A Lovász matrix for six Pauli strings on three qubits

Each site has a spin ½ with Pauli matrices X, Y, Z, and a string is a product of these. Enclose the lowest eigenvalue E₀ of
  (a) H = −3Z₁ + Y₃ + 2X₁Y₂ + X₁X₃ − 3Z₁Z₃ − 3X₁X₂Z₃
  (b) H = −Z₁ + Y₃ + X₁Y₂ − 2X₁X₃ − Z₁Z₃ − X₁X₂Z₃
  (c) H = Z₁ − Y₃ + X₁Y₂ + X₁X₃ − Z₁Z₃ + X₁X₂Z₃

Bounds are rounded outwards (lower ones down, upper ones up). Percentages come from the rounded numbers as printed.

(a) These terms anticommute:
  Z₁ with X₁Y₂, X₁X₃, X₁X₂Z₃
  Y₃ with X₁X₃, Z₁Z₃, X₁X₂Z₃
  X₁Y₂ with Z₁Z₃, X₁X₂Z₃
  X₁X₃ with X₁X₂Z₃
  Z₁Z₃ with X₁X₂Z₃
On any set of mutually anticommuting strings P, Σ⟨P⟩² ≤ 1, because the operator Σ⟨P⟩P has the mean Σ⟨P⟩² and squares to that same number. These inequalities can be added with weights. The weighted sets
  1 × {Z₁, X₁Y₂, X₁X₂Z₃}
  1 × {Z₁, X₁X₃, X₁X₂Z₃}
  1 × {X₁Y₂, Z₁Z₃, X₁X₂Z₃}
  1 × {Y₃, Z₁Z₃, X₁X₂Z₃}
add up to 2⟨Z₁⟩² + ⟨Y₃⟩² + 2⟨X₁Y₂⟩² + ⟨X₁X₃⟩² + 2⟨Z₁Z₃⟩² + 4⟨X₁X₂Z₃⟩² ≤ 4. By Cauchy–Schwarz, with each squared coupling divided by its coefficient in that sum,
  ⟨H⟩² ≤ 4·(9/2 + 1 + 4/2 + 1 + 9/2 + 9/4) = 61,
so E₀ ≥ −√61 ≥ −7.8103.

The strings X₁X₃, Y₃, Z₁Z₃, X₁Y₂, Z₁ form an odd cycle in which only neighbours anticommute, so such sets need not be optimal. Write H = Σ hₖPₖ, in the order of H's terms. For a real symmetric N ⪰ 0, the operator Σ NₖₗPₖPₗ is a sum of squares, and the entries of anticommuting pairs drop out of it. With Nₖₗ = −4hₖhₗ for commuting pairs, take N =
  [36, 12, −1, −10, −36, 0]
  [12, 10, −8, 3, −10, 0]
  [−1, −8, 11, −8, −1, 0]
  [−10, 3, −8, 10, 12, 0]
  [−36, −10, −1, 12, 37, 0]
  [0, 0, 0, 0, 0, 0]
It is positive semidefinite, since
  xᵀNx = (1/10)(12x₁ + 10x₂ − 8x₃ + 3x₄ − 10x₅)² + (1/3)(−8x₁ − 3x₃ + 5x₄ + 9x₅)² + (1/60)(4x₁ + 9x₃ − 4x₄)² + (1/4)x₃² + (1/2)x₄².
All cross terms cancel in 4H² + Σ NₖₗPₖPₗ = 4·33 + 104. So H² ≤ 59 and E₀ ≥ −√59 ≥ −7.6812.

For an upper bound, take these blocks side by side (unnormalized, with Z = 1 on ↑):
  7|↑↑⟩ − i|↑↓⟩ − 2|↓↑⟩ − |↓↓⟩ on sites 1 and 3, with ⟨X₁⟩ = ⟨X₁Z₃⟩ = −28/55, ⟨Z₁⟩ = ⟨Z₁Z₃⟩ = 9/11, ⟨Y₃⟩ = ⟨X₁X₃⟩ = −14/55
  5|↑⟩ + (−4 + 3i)|↓⟩ on site 2, with ⟨X₂⟩ = −4/5, ⟨Y₂⟩ = 3/5
A term's mean is the product of its parts' means in the blocks. This gives ⟨H⟩ = −3·(9/11) − 14/55 + 2·(−28/55)·(3/5) − 14/55 − 3·(9/11) − 3·(−28/55)·(−4/5) = −1994/275 ≤ −7.2509.

Hence −7.6812 ≤ E₀ ≤ −7.2509, a gap of 5.9% of the trial energy's depth below the spectrum's mean (at 0). Numerically (uncertified) E₀ ≈ −7.3272, so the lower bound has 82% of the slack.

(b) The weighted sets
  1 × {Z₁, X₁X₃, X₁X₂Z₃}
  1 × {X₁Y₂, Z₁Z₃, X₁X₂Z₃}
  1 × {Y₃, X₁X₃, X₁X₂Z₃}
add up to ⟨Z₁⟩² + ⟨Y₃⟩² + ⟨X₁Y₂⟩² + 2⟨X₁X₃⟩² + ⟨Z₁Z₃⟩² + 3⟨X₁X₂Z₃⟩² ≤ 3. By Cauchy–Schwarz,
  ⟨H⟩² ≤ 3·(1 + 1 + 1 + 4/2 + 1 + 1/3) = 19,
so E₀ ≥ −√19 ≥ −4.3589.

With Nₖₗ = −4hₖhₗ for commuting pairs, take N =
  [5, 4, 0, 3, −4, 0]
  [4, 6, −4, −2, 0, 0]
  [0, −4, 7, 8, −5, 0]
  [3, −2, 8, 11, −8, 0]
  [−4, 0, −5, −8, 7, 0]
  [0, 0, 0, 0, 0, 0]
It is positive semidefinite, since
  xᵀNx = (2/3)(2x₁ + 3x₂ − 2x₃ − x₄)² + (1/21)(7x₁ + 8x₃ + 13x₄ − 12x₅)² + (1/7)(−3x₃ − 4x₄ + x₅)².
All cross terms cancel in 4H² + Σ NₖₗPₖPₗ = 4·9 + 36. So H² ≤ 18 and E₀ ≥ −3√2 ≥ −4.2427.

For an upper bound, take the state:
  7|↑↑↑⟩ − 2i|↑↑↓⟩ + (−1 − 2i)|↑↓↓⟩ + 4|↓↑↓⟩ + (1 − 2i)|↓↓↑⟩ − |↓↓↓⟩ on sites 1, 2 and 3, with ⟨Z₁⟩ = 9/20, ⟨Y₃⟩ = −2/5, ⟨X₁Y₂⟩ = −3/5, ⟨X₁X₃⟩ = 31/40, ⟨Z₁Z₃⟩ = 13/20, ⟨X₁X₂Z₃⟩ = 11/40
This gives ⟨H⟩ = −9/20 − 2/5 − 3/5 − 2·(31/40) − 13/20 − 11/40 = −3.925.

Hence −4.2427 ≤ E₀ ≤ −3.925, a gap of 8.1% of the trial energy's depth below the spectrum's mean (at 0). Numerically E₀ ≈ −3.9539, so the lower bound has 91% of the slack.

(c) The weighted sets
  1 × {Z₁, X₁Y₂, X₁X₂Z₃}
  1 × {Z₁, X₁X₃, X₁X₂Z₃}
  1 × {X₁Y₂, Z₁Z₃, X₁X₂Z₃}
  1 × {Y₃, X₁X₃, X₁X₂Z₃}
  1 × {Y₃, Z₁Z₃, X₁X₂Z₃}
add up to 2⟨Z₁⟩² + 2⟨Y₃⟩² + 2⟨X₁Y₂⟩² + 2⟨X₁X₃⟩² + 2⟨Z₁Z₃⟩² + 5⟨X₁X₂Z₃⟩² ≤ 5. By Cauchy–Schwarz,
  ⟨H⟩² ≤ 5·(1/2 + 1/2 + 1/2 + 1/2 + 1/2 + 1/5) = 27/2,
so E₀ ≥ −3√6/2 ≥ −3.6743.

With Nₖₗ = −4hₖhₗ for commuting pairs, take N =
  [5, 4, 1, 2, 4, 0]
  [4, 5, 4, −1, 2, 0]
  [1, 4, 6, −4, −1, 0]
  [2, −1, −4, 5, 4, 0]
  [4, 2, −1, 4, 5, 0]
  [0, 0, 0, 0, 0, 0]
It is positive semidefinite, since
  xᵀNx = (1/5)(5x₁ + 4x₂ + x₃ + 2x₄ + 4x₅)² + (1/5)(−2x₂ − 3x₃ + 4x₄ + 3x₅)² + (x₂ + 2x₃ − x₄)².
All cross terms cancel in 4H² + Σ NₖₗPₖPₗ = 4·6 + 26. So H² ≤ 25/2 and E₀ ≥ −5√2/2 ≥ −3.5356.

For an upper bound, take the state:
  (3 + 2i)|↑↑↑⟩ + (1 + 2i)|↑↑↓⟩ + (−1 + i)|↑↓↑⟩ + (−2 + i)|↑↓↓⟩ − 2|↓↑↑⟩ + (−5 − 5i)|↓↑↓⟩ − 4i|↓↓↑⟩ + 7|↓↓↓⟩ on sites 1, 2 and 3, with ⟨Z₁⟩ = −47/72, ⟨Y₃⟩ = 43/72, ⟨X₁Y₂⟩ = −43/72, ⟨X₁X₃⟩ = −19/36, ⟨Z₁Z₃⟩ = 7/12, ⟨X₁X₂Z₃⟩ = −1/4
This gives ⟨H⟩ = −47/72 − 43/72 − 43/72 − 19/36 − 7/12 − 1/4 = −77/24 ≤ −3.2083.

Hence −3.5356 ≤ E₀ ≤ −3.2083, a gap of 10% of the trial energy's depth below the spectrum's mean (at 0). Numerically E₀ ≈ −3.2361, so the lower bound has 92% of the slack.